Concavity in a coupling for Rydberg atoms with blockade on a triangle with three tails

The bonds ⟨ij⟩ are 1–2, 1–3, 1–4, 2–3, 2–5, 3–6. Each atom is 0 or 1 (excited, at energy δ), and bonded atoms are never both excited. Each allowed flip has amplitude −g. Bound the lowest eigenvalue E(δ) over the whole range given, and at its midpoint the ground-state mean O of dH/dδ, which is the number of excited sites.
  (a) g = 1; −4 ≤ δ ≤ 2
  (b) g = 1; 0 ≤ δ ≤ 2
  (c) g = 2 on sites 1, 2, 3 and 1 elsewhere; −5 ≤ δ ≤ 1

Bounds are rounded outwards (lower ones down, upper ones up). Percentages come from the rounded numbers as printed.

(a) No off-diagonal element is positive, so by Perron–Frobenius some ground state is nonnegative and has every symmetry. Up to the site permutations (1 2 3)(4 5 6) and (1 2)(4 5), the amplitudes (with their weights) are ψ₁ on 000000 (1), ψ₂ on 100000 (3), ψ₃ on 000100 (3), ψ₄ on 100010 (6), ψ₅ on 000110 (3), ψ₆ on 100011 (3), ψ₇ on 000111 (1). The weight w counts the configurations that share an amplitude. H is symmetric for the squared norm Σ wψ², and ⟨H⟩ = Σ wψ(Hψ)/Σ wψ². On the amplitudes, H acts as
  (Hψ)₁ = −3ψ₂ − 3ψ₃
  (Hψ)₂ = −ψ₁ + δψ₂ − 2ψ₄
  (Hψ)₃ = −ψ₁ + δψ₃ − 2ψ₄ − 2ψ₅
  (Hψ)₄ = −ψ₂ − ψ₃ + 2δψ₄ − ψ₆
  (Hψ)₅ = −2ψ₃ + 2δψ₅ − ψ₆ − ψ₇
  (Hψ)₆ = −2ψ₄ − ψ₅ + 3δψ₆
  (Hψ)₇ = −3ψ₅ + 3δψ₇

For any positive ψ, the lowest level is a weighted average of the entry-by-entry ratios Hψ/ψ, as the overlap of ψ with that nonnegative ground state shows. So the least ratio is a lower bound (Barta). Barta's bound at the two ends:
  at δ = −4, ψ = (2, 2, 6, 8, 18, 31, 49) gives Hψ = (−24, −26, −78, −103, −236, −406, −642) and E ≥ −118/9 ≥ −13.12
  at δ = 2, ψ = (55, 17, 21, 7, 8, 3, 3) gives Hψ = (−114, −35, −43, −13, −16, −4, −6) and E ≥ −114/55 ≥ −2.08
A minimum of linear functions is concave, so in between E lies above the chord through these bounds: E ≥ −5.76 + 1.84δ.

The trial state (7, 4, 9, 6, 11, 9, 13) gives
  E ≤ [−273 − 228 − 1107 − 792 − 1320 − 621 − 429 + (48 + 243 + 432 + 726 + 729 + 507)δ]/(49 + 48 + 243 + 216 + 363 + 243 + 169) = (−4770 + 2685δ)/1331,
so −7.600 ≤ E(−1) ≤ −5.6. The midpoint's ground state is a trial state at both ends, so E(midpoint ± s) ≤ E(midpoint) ± sO. Thus (−2.08 + 5.6)/3 ≤ O ≤ (−5.6 + 13.12)/3, or 1.173 ≤ O ≤ 2.507. Numerically (uncertified) E(−1) ≈ −5.602 and O ≈ 2.004, so the range is 67% of |O|.

(b) Now
  (Hψ)₁ = −3ψ₂ − 3ψ₃
  (Hψ)₂ = −ψ₁ + δψ₂ − 2ψ₄
  (Hψ)₃ = −ψ₁ + δψ₃ − 2ψ₄ − 2ψ₅
  (Hψ)₄ = −ψ₂ − ψ₃ + 2δψ₄ − ψ₆
  (Hψ)₅ = −2ψ₃ + 2δψ₅ − ψ₆ − ψ₇
  (Hψ)₆ = −2ψ₄ − ψ₅ + 3δψ₆
  (Hψ)₇ = −3ψ₅ + 3δψ₇

Barta's bound at the two ends:
  at δ = 0, ψ = (46, 22, 38, 20, 30, 18, 23) gives Hψ = (−180, −86, −146, −78, −117, −70, −90) and E ≥ −90/23 ≥ −3.92
  at δ = 2, ψ = (55, 17, 21, 7, 8, 3, 3) gives Hψ = (−114, −35, −43, −13, −16, −4, −6) and E ≥ −114/55 ≥ −2.08
The chord gives E ≥ −3.92 + 0.92δ.

The trial state (13, 5, 7, 3, 4, 2, 2) gives
  E ≤ [−468 − 285 − 567 − 252 − 216 − 60 − 24 + (75 + 147 + 108 + 96 + 36 + 12)δ]/(169 + 75 + 147 + 54 + 48 + 12 + 4) = (−1872 + 474δ)/509,
so −3.000 ≤ E(1) ≤ −2.74. The ends then give (−2.08 + 2.74) ≤ O ≤ (−2.74 + 3.92), or 0.660 ≤ O ≤ 1.180. Numerically E(1) ≈ −2.752 and O ≈ 0.884, so the range is 59% of |O|.

(c) Now
  (Hψ)₁ = −6ψ₂ − 3ψ₃
  (Hψ)₂ = −2ψ₁ + δψ₂ − 2ψ₄
  (Hψ)₃ = −ψ₁ + δψ₃ − 4ψ₄ − 2ψ₅
  (Hψ)₄ = −ψ₂ − 2ψ₃ + 2δψ₄ − ψ₆
  (Hψ)₅ = −2ψ₃ + 2δψ₅ − 2ψ₆ − ψ₇
  (Hψ)₆ = −2ψ₄ − 2ψ₅ + 3δψ₆
  (Hψ)₇ = −3ψ₅ + 3δψ₇

Barta's bound at the two ends:
  at δ = −5, ψ = (2, 2, 7, 9, 21, 40, 42) gives Hψ = (−33, −32, −115, −146, −346, −660, −693) and E ≥ −33/2 = −16.5
  at δ = 1, ψ = (52, 25, 24, 13, 11, 7, 5) gives Hψ = (−222, −105, −102, −54, −45, −27, −18) and E ≥ −111/26 ≥ −4.27
The chord gives E ≥ −6.31 + 2.038δ, with its left end kept and its slope rounded down.

The trial state (6, 4, 9, 8, 13, 15, 14) gives
  E ≤ [−306 − 336 − 1728 − 1776 − 2418 − 1890 − 546 + (48 + 243 + 768 + 1014 + 2025 + 588)δ]/(36 + 48 + 243 + 384 + 507 + 675 + 196) = (−9000 + 4686δ)/2089,
so −10.386 ≤ E(−2) ≤ −8.79. The ends then give (−4.27 + 8.79)/3 ≤ O ≤ (−8.79 + 16.5)/3, or 1.506 ≤ O ≤ 2.570. Numerically E(−2) ≈ −8.797 and O ≈ 2.231, so the range is 48% of |O|.